Bose–Hubbard model on the square lattice with diagonals at filling 2

Each site of the infinite square lattice with diagonals (both diagonals of every square are bonds) holds any number of bosons, n = b†b. A site has 4 side bonds and 4 diagonal bonds.
H = −Σ_side K_ij − ¼ Σ_diagonal K_ij + Σ u_i, with K_ij = b_i†b_j + h.c. and u = 15n(n − 1).
Bound e, the lowest energy per site at mean density ⟨n⟩ = 2.

Bounds and percentage ranges are rounded outwards (lower ends down, upper ends up). Gaps and other percentages come from the printed numbers.

Anderson's bound writes H as a sum of overlapping cluster Hamiltonians h, each at least its lowest level. A chemical potential handles the density: replacing u by v = u − 33n shifts e by −66. Each h conserves N = Σ n, so small N can be diagonalized (levels at or near the minimum are rounded down, to certified floors). For the tail of large N, h is bounded by a sum of one-site floors, since ±K_ij ≤ n_i + n_j.
A side bond has h = −K₁₂ + 0.2(v₁ + v₂). On |2, 2⟩, |3, 1⟩, |4, 0⟩ (symmetrized) it is [−14.4, −2√3, 0; −2√3, −8.4, −2; 0, −2, 9.6]. For N = 0…4 the lowest levels are 0, −7.6, −13.806, −16.0112, −16.01. For whole n the floor is 3n² − 10.6n ≥ 5n − 19.8 on each end, so h ≥ 5N − 39.6, which is at least −14.6 from N = 5 on.
A diagonal bond has 1/4 times the h of a side bond.
So e ≥ 66 + 2 × (−16.0112) + 2 × (−4.0028) ≥ 25.972.

Trial states bound e from above. The best Gutzwiller product of one-site states that was found has probabilities P(0), P(1), … ≈ 0.001, 0.114, 0.772, 0.111, 0.002, <0.001, … with |⟨b⟩| = 0.97. From its unrounded amplitudes, on-site energy 33.544 and hopping −4.67 give e ≤ 28.874. Products of clusters of 2 sites, holding 1/4 of the side bonds, give 28.815. Those of 3 sites, holding 1/3 of the side bonds and 1/6 of the diagonal bonds, give 28.788. Those of 4 sites, holding 1/2 of the side bonds and 1/4 of the diagonal bonds, give 28.736.

In the table, a cluster's bonds first have equal weights within a class, each with its share of its ends. Then each u, n and bond gets its own weight. The chemical potential is optimized for every entry. Sectors up to the listed N are certified one by one, on symmetric states, which hold the lowest level by Perron–Frobenius. A 4-clique is four mutually bonded sites, and also counts as two triangles on one bond. Gaps from the reweighted bounds to 28.736 are relative to T = 4.67, the size of the hopping energy in the cluster product.
clusters | sites | N ≤ | states in the largest sector | e ≥ (equal) | e ≥ (reweighted) | gap | seconds
bonds | 2, 2 | 24 | 13 | 25.975 | 25.975 | 59% | 0.2
triangles | 3 | 9 | 30 | 26.962 | 26.981 | 38% | 0.1
4-cliques | 4 | 12 | 72 | 27.430 | 27.430 | 28% | 0.09
two triangles on one bond | 4, 4, 4 | 12 | 252 | 27.389 | 27.457 | 27% | 1

Once averaged over the lattice's symmetries, a state has the same ⟨n⟩, ⟨u⟩ and ⟨K⟩ throughout each class, and reweighting exploits that. The optimum of the equally weighted two triangles on one bond has these uncertified averages:
part | averages | its best share of the class's u or K
α: 2 sites of degree 2 | ⟨n⟩ = 2.00, ⟨u⟩ = 32.36 | 0.11
β: 1 site of degree 3 | ⟨n⟩ = 2.00, ⟨u⟩ = 33.24 | 0.33
γ: 1 site of degree 3 | ⟨n⟩ = 2.00, ⟨u⟩ = 32.68 | 0.10
2 side bonds α–β | ⟨K⟩ = 2.18 | 0.39
2 diagonal bonds α–γ | ⟨K⟩ = 2.01 | 0.24
1 side bond β–γ | ⟨K⟩ = 2.22 | 0.22
δ: 4 sites of degree 3 | ⟨n⟩ = 2.00, ⟨u⟩ = 32.82 | 0.27
4 side bonds δ–δ | ⟨K⟩ = 2.19 | 0.23
2 diagonal bonds δ–δ | ⟨K⟩ = 2.00 | 0.45
ε: 2 sites of degree 2 | ⟨n⟩ = 2.00, ⟨u⟩ = 32.35 | 0.04
ζ: 2 sites of degree 3 | ⟨n⟩ = 2.00, ⟨u⟩ = 32.98 | 0.15
2 side bonds ε–ζ | ⟨K⟩ = 2.25 | 0.08
2 diagonal bonds ε–ζ | ⟨K⟩ = 1.91 | 0.31
1 side bond ζ–ζ | ⟨K⟩ = 2.18 | 0.08
After reweighting, ⟨u⟩ = 32.85 on sites, ⟨K⟩ = 2.16 on side bonds and ⟨K⟩ = 2.15 to 2.16 on diagonal bonds. Leaving the weights of n, of u or of the bonds unoptimized gives 27.404, 27.392 or 27.418. With all weights free, also making equivalent sites agree on every P(n) up to n = 5 adds nothing visible. Thus 27.457 ≤ e ≤ 28.736, and the Gutzwiller bound is too high by 2.9% to 31% of T.

With the hopping scaled by s, using reweighted two triangles on one bond:
s | e ≥ | Gutzwiller e ≤ | its largest |⟨b⟩|
1/4 | 29.880 | 30.000 | 0
1/2 | 29.453 | 30.000 | 0
3/4 | 28.643 | 29.804 | 0.71
5/4 | 25.979 | 27.553 | 1.08
3/2 | 24.300 | 26.012 | 1.14
2 | 20.568 | 22.542 | 1.21
As e is concave in s, the true hopping energy at s = 1 is at least (20.568 − 28.736)/1 = −8.168 and at most (28.736 − 29.88)/0.75 < −1.525.